Closed-form bounds for a C₂₄H₁₆ hydrocarbon with five hexagons in the Hubbard model

The molecule is C₂₄H₁₆, with the SMILES C=C1C=CC=CC1=CC1=CC2=CC=C3C=CC=C4C=CC(=C1)C2=C34. Its 24 carbons, numbered in that order, have one π orbital each, and the 28 bonds are 1–2–…–22, 23–24, 2–7, 9–22, 11–23, 14–24, 18–24 and 21–23. The Hamiltonian is H = −t Σ hᵢⱼ + U Σ nᵢ↑nᵢ↓, where hᵢⱼ = Σσ (c†ᵢσ cⱼσ + h.c.) hops along a bond. Here t = 1 and U = 6, so energies are in units of t.

We bracket E₀, the lowest energy of this finite lattice model with 24 π electrons, from the bond graph and its spectrum. Working figures are rounded, while bounds come from interval arithmetic.

Bounds are rounded outwards (lower ones down, upper ones up), and working figures to the nearest. Gaps and percentages come from the printed bounds, and a percentage after “at least” is rounded down.

The graph is bipartite, with the 12 atoms 1, 3, 5, 7, 9, 11, 13, 15, 17, 19, 21 and 24 on one sublattice and 12 on the other, so by Lieb's theorem the ground state has spin 0. Its adjacency matrix A has no zero eigenvalues, and the eigenvalues are ±x, where y = x² solves y¹² − 28y¹¹ + 337y¹⁰ − … + 36 = 0. So x = 2.547106, 2.254563, 2.027345, 1.801938, 1.570822, 1.265150, 1.246980, 1.158976, 1, 0.921289, 0.445042 and 0.242871. Dropping the repulsion gives E₀ ≥ −2Σx ≥ −32.965.

At half filling the repulsion equals 3Σ(nᵢ − 1)². Give each atom all of its repulsion and half of each hop. Its d neighbours act as one orbital with hopping √d/2, so that star's lowest energy is 1.5 − √(2.25 + d). With one of degree 1, 14 of degree 2 and nine of degree 3, E₀ ≥ −0.3028 − 14×0.5616 − 9×0.7913 = −15.2869.

Langer and Mattis's bound splits H − 36 by spin, into two copies of Tσ + 1.5Σsᵢ(nᵢσ − ½), where Tσ is one spin's hopping and sᵢ = 2nᵢ,−σ − 1 = ±1 is conserved. With s the diagonal matrix of those signs, each is at least −½tr√(A² + 2.25 − 1.5(As + sA)). Changing sign on one sublattice reverses only the last term, so by concavity it can be dropped:
E₀ ≥ 36 − tr√(A² + 2.25) ≈ 36 − 2(2.9560 + 2.7080 + 2.5219 + 2.3446 + 2.1720 + 1.9623 + 1.9506 + 1.8956 + 1.8028 + 1.7603 + 1.5646 + 1.5195) = −14.3164, and the certified bound is E₀ ≥ −14.317.

Counting closed walks avoids the eigenvalues. From tr A² = 56, Jensen's inequality gives E₀ ≥ 36 − 24√(7/3 + 2.25) ≥ −15.381. The graph has 28 bonds, 41 two-bond paths, 59 three-bond paths, nine three-armed stars and five 6-cycles, so tr A⁴ = 2×28 + 4×41 = 220 and tr A⁶ = 2×28 + 12×41 + 6×59 + 12×9 + 12×5 = 1070. The Gauss rule with these moments of y = x² has nodes at the roots of 134y² − 835y + 720, 1.0338 and 5.1976, with weights 16.5094 and 7.4906. It can only overestimate √(y + 2.25), whose fourth derivative is negative, so E₀ ≥ −14.360, which recovers 96% of the 1.064 that Jensen lost.

For upper bounds, let the two spins fill the negative levels of −A with opposite staggered potentials ±Δ. At Δ = 2.6, with ω = √(x² + Δ²), each eigenvalue ±x contributes −x²/ω to the hopping energy and Δ/ω to the total staggered moment.

x | eigenvalues | ω | x²/ω | Δ/ω
2.547106 | 2 | 3.639746 | 1.782473 | 0.714336
2.254563 | 2 | 3.441374 | 1.477042 | 0.755512
2.027345 | 2 | 3.296988 | 1.246631 | 0.788599
1.801938 | 2 | 3.163381 | 1.026427 | 0.821905
1.570822 | 2 | 3.037677 | 0.812292 | 0.855917
1.265150 | 2 | 2.891471 | 0.553561 | 0.899196
1.246980 | 2 | 2.883567 | 0.539248 | 0.901661
1.158976 | 2 | 2.846616 | 0.471867 | 0.913365
1.000000 | 2 | 2.785678 | 0.358979 | 0.933345
0.921289 | 2 | 2.758401 | 0.307705 | 0.942575
0.445042 | 2 | 2.637814 | 0.075086 | 0.985665
0.242871 | 2 | 2.611319 | 0.022589 | 0.995665

The hopping energy is −17.347800, and the moment per atom is m = 0.8756451. Each atom's double occupancy is (1 − mᵢ²)/4, and uneven moments only lower the total, so this spin-density wave's repulsion is at most 36(1 − m²) ≈ 8.396844, and E₀ ≤ −8.950. A self-consistent unrestricted determinant reaches −8.976, with |n↑ − n↓| = 0.95 (1), 0.90 (8), 0.89 (3, 4, 5, 6, 10, 12, 13, 15, 16, 17, 19, 20, 22), 0.85 (23, 24) and 0.84 (2, 7, 9, 11, 14, 18, 21) on the atoms in brackets.

A product of singlets puts the six-electron ground state on the hexagons {2, 3, 4, 5, 6, 7}, {9, 10, 11, 21, 22, 23} and {14, 15, 16, 17, 18, 24} (at most −2.6485 each) and the two-electron one on 12–13 and 19–20 (3 − √13 = −0.6056 each), and leaves one electron on each of atoms 1 and 8. The other eight bonds average to zero, so E₀ ≤ −9.156.

With the product of singlets, −14.317 ≤ E₀ ≤ −9.156, a gap of 56% of that state's binding energy from separate atoms. A matrix-product state of bond dimension 200 reaches −11.288, so at least 41% of that gap is on the upper side. Redoing the closed-form constructions at other U, with Δ retuned (to 0, the free determinant, for U ≤ 1), gives:

U | E₀ ≥ | ≤ spin-density wave | ≤ product of singlets | gap to the best of these
0.5 | −30.170 | −29.964 | −25.356 | 0.69%
1 | −27.744 | −26.964 | −22.926 | 2.9%
2 | −23.739 | −20.994 | −18.700 | 13%
4 | −18.052 | −12.816 | −12.662 | 41%
8 | −11.744 | −6.833 | −7.088 | 66%
16 | −6.625 | −3.478 | −3.673 | 80%